Stacking of close-packed layers, with V₂, V₃, V₄ and V₅

An infinite stack of close-packed layers has each layer in position A, B or C, unlike the one below. Let δₖ be 1 if layers i − k and i have the same position, and 0 otherwise. The energy is the sum over i of w = V₂δ₂ + V₃δ₃ + V₄δ₄ + V₅δ₅. Bound the least energy per layer, E₀, over all sequences, for (V₂, V₃, V₄, V₅) = (−2, 5, 5, 1), (8, 6, 2, 5) and (2, 2, 1, −1).

Call a layer h if its two neighbours have the same position, and c otherwise. Then δ₂ = 1 after h, δ₃ = 1 after cc, δ₄ = 1 after chc, hch or hhh and δ₅ = 1 after ccch, cchh, chhc, hccc or hhcc. A sequence is a walk v → v′ on 8 states, the last three symbols, and w(x) is the cost of appending x. For any function u, u(v′) − u(v) telescopes, so E₀ ≥ min [w + u(v′) − u(v)] over all steps. Any cycle's mean cost is an upper bound, and the best u reaches the minimum mean cycle.

For (−2, 5, 5, 1), no step is cheaper than appending h to hcc, so E₀ ≥ −2.

v | w(c) | w(h)
ccc | 5 | −1
cch | 5 | −1
chc | 5 | 3
chh | 1 | 3
hcc | 6 | −2
hch | 5 | −2
hhc | 6 | 3
hhh | 0 | 3

Write the state as abd, with c = +1 and h = −1. A linear program finds the best polynomial u of each degree.
Karp's algorithm finds the cycle (chh) = 9R, which gives E₀ ≤ 2/3. Gaps are relative to the full range of the energy per layer, from the minimum to the maximum mean cycle, 13/3.
Degree 1, 3 coefficients: u = (2a − 6b − d)/4 gives E₀ ≥ −1/2, a gap of 27%.
Degree 2, 6 coefficients: u = (−21b − 13d − 6ad − 11bd)/12 gives E₀ ≥ 2/3. Then no excess Δ = w + u(v′) − u(v) − 2/3 is negative:

v | u | Δ(c) | Δ(h)
ccc | −17/4 | 13/3 | 10/3
cch | 3/4 | 14/3 | 0
chc | 13/12 | 0 | 1
chh | 29/12 | 0 | 4/3
hcc | −13/4 | 13/3 | 4/3
hch | −1/4 | 17/3 | 0
hhc | 25/12 | 0 | 0
hhh | 17/12 | 0 | 7/3

Δ vanishes along chh → hhc → hch → chh, which repeats (chh), the polytype 9R with layers ABCBCACAB, so E₀ = (2V₂ + V₄ + V₅)/3 = 2/3. No other cycle ties. A cheapest fault, …(chh) cchh (chh)…, pays 4/3 on hcc → cch. Now vary V₅ alone. As E₀ is concave, certificates at the crossings and limits (not shown) prove the whole table.

a ground state | E₀ | range
(ccchh) = 5H | (6 + 5V₅)/5 | V₅ ≤ −19/5
(cchh) = 12R | (1 + 3V₅)/4 | −19/5 ≤ V₅ ≤ 1/5
(chh) = 9R | (1 + V₅)/3 | 1/5 ≤ V₅ ≤ 2
(chhh) = 8H | 1 | V₅ ≥ 2

For (8, 6, 2, 5), no step is cheaper than appending c to hhh, so E₀ ≥ 0.

v | w(c) | w(h)
ccc | 6 | 13
cch | 2 | 13
chc | 6 | 10
chh | 5 | 10
hcc | 11 | 8
hch | 2 | 8
hhc | 11 | 10
hhh | 0 | 10

Karp's algorithm finds the cycle (cch) = 6H, which gives E₀ ≤ 16/3. Gaps are relative to the full range, 79/15.
Degree 1, 3 coefficients: u = (2a + 2b + 5d)/2 gives E₀ ≥ 5, a gap of 6.3%.
Degree 2, 6 coefficients: u = (b + 6d − 2bd)/3 gives E₀ ≥ 16/3. Then no excess Δ = w + u(v′) − u(v) − 16/3 is negative:

v | u | Δ(c) | Δ(h)
ccc | 5/3 | 2/3 | 5
cch | −1 | 0 | 17/3
chc | 7/3 | 0 | 4/3
chh | −3 | 5 | 14/3
hcc | 5/3 | 17/3 | 0
hch | −1 | 0 | 2/3
hhc | 7/3 | 5 | 4/3
hhh | −3 | 0 | 14/3

Δ vanishes along cch → chc → hcc → cch, which repeats (cch), the polytype 6H with layers ABCACB, so E₀ = (V₂ + V₃ + V₄)/3 = 16/3. No other cycle ties. A cheapest fault, …(cch) chcch (cch)…, pays 4/3 on chc → hch. Now vary V₅ alone.

a ground state | E₀ | range
(ccchh) = 5H | (28 + 5V₅)/5 | V₅ ≤ −2/5
(cchh) = 12R | (22 + 3V₅)/4 | −2/5 ≤ V₅ ≤ −2/9
(cch) = 6H | 16/3 | V₅ ≥ −2/9

For (2, 2, 1, −1), no step is cheaper than appending c to chh, so E₀ ≥ −1.

v | w(c) | w(h)
ccc | 2 | 1
cch | 1 | 1
chc | 2 | 3
chh | −1 | 3
hcc | 1 | 2
hch | 1 | 2
hhc | 1 | 3
hhh | 0 | 3

Karp's algorithm finds the cycle (ccchh) = 5H, which gives E₀ ≤ 3/5. Gaps are relative to the full range, 12/5.
Degree 1, 3 coefficients: u = (d − a)/3 gives E₀ ≥ 1/3, a gap of 11%.
Degree 2, 6 coefficients: u = (3d + ab − 2ad)/5 gives E₀ ≥ 3/5. Then no excess Δ = w + u(v′) − u(v) − 3/5 is negative:

v | u | Δ(c) | Δ(h)
ccc | 2/5 | 7/5 | 0
cch | 0 | 2/5 | 0
chc | 0 | 11/5 | 6/5
chh | −2/5 | 0 | 2
hcc | 4/5 | 0 | 3/5
hch | −6/5 | 8/5 | 11/5
hhc | 6/5 | 0 | 0
hhh | −4/5 | 7/5 | 12/5

Δ vanishes along chh → hhc → hcc → ccc → cch → chh, which repeats (ccchh), the polytype 5H with layers ABCAB, so E₀ = (2V₂ + 2V₃ + 5V₅)/5 = 3/5. No other cycle ties. A cheapest fault, …(ccchh) cchh (ccchh)…, pays 3/5 on hcc → cch. Now vary V₃ alone.

a ground state | E₀ | range
(c) = 3C | V₃ | V₃ ≤ −1/3
(ccchh) = 5H | (2V₃ − 1)/5 | −1/3 ≤ V₃ ≤ 3
(cchh) = 12R | (1 + V₃)/4 | 3 ≤ V₃ ≤ 13/3
(chh) = 9R | 4/3 | V₃ ≥ 13/3